Relaxation rate of a facilitated spin chain with a softened constraint

In equilibrium the sites of an infinite chain independently hold 0 or 1, with probabilities 1/4 and 3/4. Site i is redrawn at rate 1 if at least one of the sets {i − 2, i + 1}, {i − 2, i + 2}, {i − 1, i + 1} and {i − 1, i + 2} holds only 1's, and at rate 1/20 otherwise. Bound the generator's gap Δ.

All bounds are rounded outwards (lower ones down, upper ones up). The percentage width comes from the printed bounds, as does the percentage after “at least”, which is rounded down.

Minus the generator is H = Σhᵢ, where hᵢ = g(1 − average over site i), and the rate g depends on the context, which is written with a dot for that site. Comparison with independent sites gives Δ ≥ 1/20.

On 2 free sites (in parentheses) between fixed ones, the nonzero blocks of H are
00(00,01,10,11)00: [[6,−3,−3,0], [−1,4,0,−3], [−1,0,4,−3], [0,−1,−1,2]]/80, eigenvalues 0, 1/20 (×2), 1/10
00(00,01,10,11)01 (and 5 more with this spectrum): [[6,−3,−3,0], [−1,4,0,−3], [−1,0,61,−60], [0,−1,−20,21]]/80, characteristic polynomial x(20x − 1)(1600x² − 1760x + 141), eigenvalues 0, 1/20, (22 − 7√7)/40, (22 + 7√7)/40
01(00,01,10,11)01 (and 3 more with this spectrum): [[63,−60,−3,0], [−20,80,0,−60], [−1,0,61,−60], [0,−20,−20,40]]/80, characteristic polynomial x(x − 1)(80x² − 164x + 65), eigenvalues 0, (41 − √381)/40, 1, (41 + √381)/40
01(00,01,10,11)10 (and 3 more with this spectrum): [[6,−3,−3,0], [−1,4,0,−3], [−1,0,4,−3], [0,−1,−1,2]]/4, eigenvalues 0, 1 (×2), 2
10(00,01,10,11)01: [[6,−3,−3,0], [−1,61,0,−60], [−1,0,61,−60], [0,−20,−20,40]]/80, characteristic polynomial x(80x − 61)(80x² − 107x + 8), eigenvalues 0, 0.0795, 61/80, 1.26

On 3 free sites, the slowest blocks of H are
00(000,001,010,011,100,101,110,111)00: [[9,−3,−3,0,−3,0,0,0], [−1,7,0,−3,0,−3,0,0], [−1,0,7,−3,0,0,−3,0], [0,−1,−1,5,0,0,0,−3], [−1,0,0,0,7,−3,−3,0], [0,−1,0,0,−1,62,0,−60], [0,0,−1,0,−1,0,5,−3], [0,0,0,−1,0,−20,−1,22]]/80, characteristic polynomial x(20x − 1)²(10x − 1)²(64000x³ − 80000x² + 15440x − 751), eigenvalues 0, 1/20 (×2), 0.0787, 1/10 (×2), 0.145, …
00(000,001,010,011,100,101,110,111)01 (and 1 more with this spectrum): [[9,−3,−3,0,−3,0,0,0], [−1,7,0,−3,0,−3,0,0], [−1,0,64,−60,0,0,−3,0], [0,−1,−20,24,0,0,0,−3], [−1,0,0,0,64,−60,−3,0], [0,−1,0,0,−20,81,0,−60], [0,0,−1,0,−1,0,62,−60], [0,0,0,−1,0,−20,−20,41]]/80, eigenvalues 0, 1/20, 0.0866, 0.124, 0.550, …

A short certificate, checked exactly, is M = 0.5{h₁,h₂} + 0.5{h₂,h₃} + {h₁,h₃} + ΣᵢΣ_P aᵢ(P) g(P) Pᵢ ≥ 0, where h = Σg(P) P, with one projector P for each context:
context | g | a₁, a₂, a₃ | g − Σa
00·00, 00·01 | 1/20 | 0, −0.03, −0.02 | 0.1
00·10 | 1/20 | 0, −0.02, −0.03 | 0.1
00·11 | 1/20 | 0.01, −0.03, −0.03 | 0.1
01·00 | 1/20 | −0.05, 0, 0 | 0.1
01·01 | 1 | 0, 0.8, 0.1 | 0.1
01·10 | 1 | 0.2, 0.6, 0.1 | 0.1
01·11 | 1 | 0.4, 0.4, 0.1 | 0.1
10·00 | 1/20 | −0.03, −0.03, 0.01 | 0.1
10·01 | 1 | 0.4, 0.1, 0.4 | 0.1
10·10 | 1 | 0.1, 0.8, 0 | 0.1
10·11, 11·01 | 1 | 0.4, 0.2, 0.3 | 0.1
11·00 | 1/20 | −0.05, −0.03, 0.03 | 0.1
11·10 | 1 | 0.1, 0.4, 0.4 | 0.1
11·11 | 1 | 0.4, 0, 0.5 | 0.1
The anticommutators have total weight 1 at each distance up to 2, as in H², and farther terms commute and have products ≥ 0. So the translates of M add up to at most H² − 0.1H, and Δ ≥ 0.1.

Upper bounds. A test function Σₓe^(ikx)uₓ gives Δ ≤ f/S, its Dirichlet form over its variance, per site. Below, [w] is 1 where the string w occurs and 0 elsewhere. For u = [0000] at k = 0, f sums probability × rate × |change|² over one direction of each move that contributes: 000(1→0)000 3/16384 × 1/80 × 16; 000(1→0)001 9/16384 × 1/80 × 9; 000(1→0)01 9/4096 × 1/80 × 4; 000(1→0)1 9/1024 × 1/80 × 1; 100(1→0)000 9/16384 × 1/80 × 9; 100(1→0)001 27/16384 × 1/80 × 4; 100(1→0)01 27/4096 × 1/80 × 1; 10(1→0)000 9/4096 × 1/80 × 4; 10(1→0)001 27/4096 × 1/80 × 1; 1(1→0)000 9/1024 × 1/80 × 1. S is the Fourier sum of the covariances at all distances, and both come from unrounded values. The best few distinct bounds from each length of string, with k the best multiple of π/2 or π/3 for each u:
u | mean | covariance at distance 0, 1, … | k | S | f | Δ ≤
[0] | 1/4 | 3/16 | 0 | 3/16 | 0.1659 | 0.885
[00] | 1/16 | 15/256, 3/256 | 0 | 21/256 | 1659/20480 | 79/80
[01] | 3/16 | 39/256, −9/256 | π | 57/256 | 0.21954 | 0.987
[000] | 1/64 | 63/4096, 15/4096, 3/4096 | 0 | 99/4096 | 711/81920 | 79/220
[101] | 9/64 | 495/4096, −81/4096, 27/4096 | π | 711/4096 | 7569/40960 | 841/790
[0000] | 1/256 | 255/65536, 63/65536, 15/65536, 3/65536 | 0 | 417/65536 | 111/131072 | 37/278
[00001] | 3/1024 | 0.00292, −9/1048576, −9/1048576, −9/1048576, … | 0 | 0.00285 | 0.000403 | 0.142
[100001] | 9/4096 | 0.00219, −4.83×10⁻⁶, −4.83×10⁻⁶, −4.83×10⁻⁶, … | π/3 | 0.00221 | 0.000385 | 0.175
Optimizing u on 2, 3, 7, 9 sites (2, 4, 64, 256 parameters, 0.4 s) gives Δ ≤ 0.835, 0.314, 0.129239, 0.129238 at k = 0.

Lower bounds. Let εₘ be the least nonzero level of m consecutive terms with the worst fixed boundary. Terms more than 2 apart commute, so their products are ≥ 0, and ‖h‖ ≤ 1. Squaring the block and adding its translates, as Knabe did, then gives Δ ≥ (mεₘ − 2²)/(m − 2), which no length below makes positive. More flexibly, a semidefinite program makes Σᵢⱼhᵢhⱼ/(m − |i − j|) − γΣhᵢ/m + Y⊗1 − 1⊗Y ≥ 0 on the block, where Y acts on the excited states of m − 1 terms, within each class of strings that they connect. Over all translates Y cancels and only distant products are missing, so H² ≥ γH and Δ ≥ γ.
m | largest matrix | εₘ ≥ | that boundary | unknowns in Y | γ | seconds
3 | 8 | 1/20 | 00…00 | 96 | 0.115 | 0.06
4 | 16 | 1/20 | 00…00 | 448 | 0.12851 | 0.1
5 | 32 | 1/20 | 00…00 | 1920 | 0.129227 | 1
6 | 64 | 1/20 | 00…00 | – | not run | 0.04
7 | 128 | 0.049999 | 00…00 | – | not run | 0.1
8 | 256 | 0.049999 | 00…00 | – | not run | 0.6

What mattered at m = 5. Each version of that inequality is limited by a worst block state (uncertified), whose products at distance 0, 1, … add up to about the best γ, in units of its energy. With Y = 0 it has 50, ≈0, ≈0, ≈0, 50% of its energy on successive terms (averaged over degenerate states), whereas Y forces equal shares.
version | % of its energy in the leading contexts | products by distance | γ
Y = 0 | 00·11: 28.1, 11·00: 28.1, 00·01: 9.4, 10·00: 9.4, the rest: 25.0 | 0.0500, ≈0, ≈0, ≈0, ≈0 | 0.0499
no products beyond distance 2 | 00·01: 24, 10·00: 24, 00·00: 18, 00·11: 12, the rest: 22 | 0.070, 0.034, 0.013 | 0.116
full | 00·01: 23, 10·00: 23, 00·00: 22, 00·11: 11, the rest: 21 | 0.072, 0.033, 0.012, 0.011, 0.001 | 0.129227

So 0.129227 ≤ Δ ≤ 0.129238, a width of 0.0085% of the upper bound. The level ε₈ ≤ 0.050001, with 50, ≈0, ≈0, ≈0, ≈0, ≈0, ≈0, 50% of its energy on successive terms (averaged over its degenerate states), lies at least 61% below Δ: the ends put it inside the bulk gap.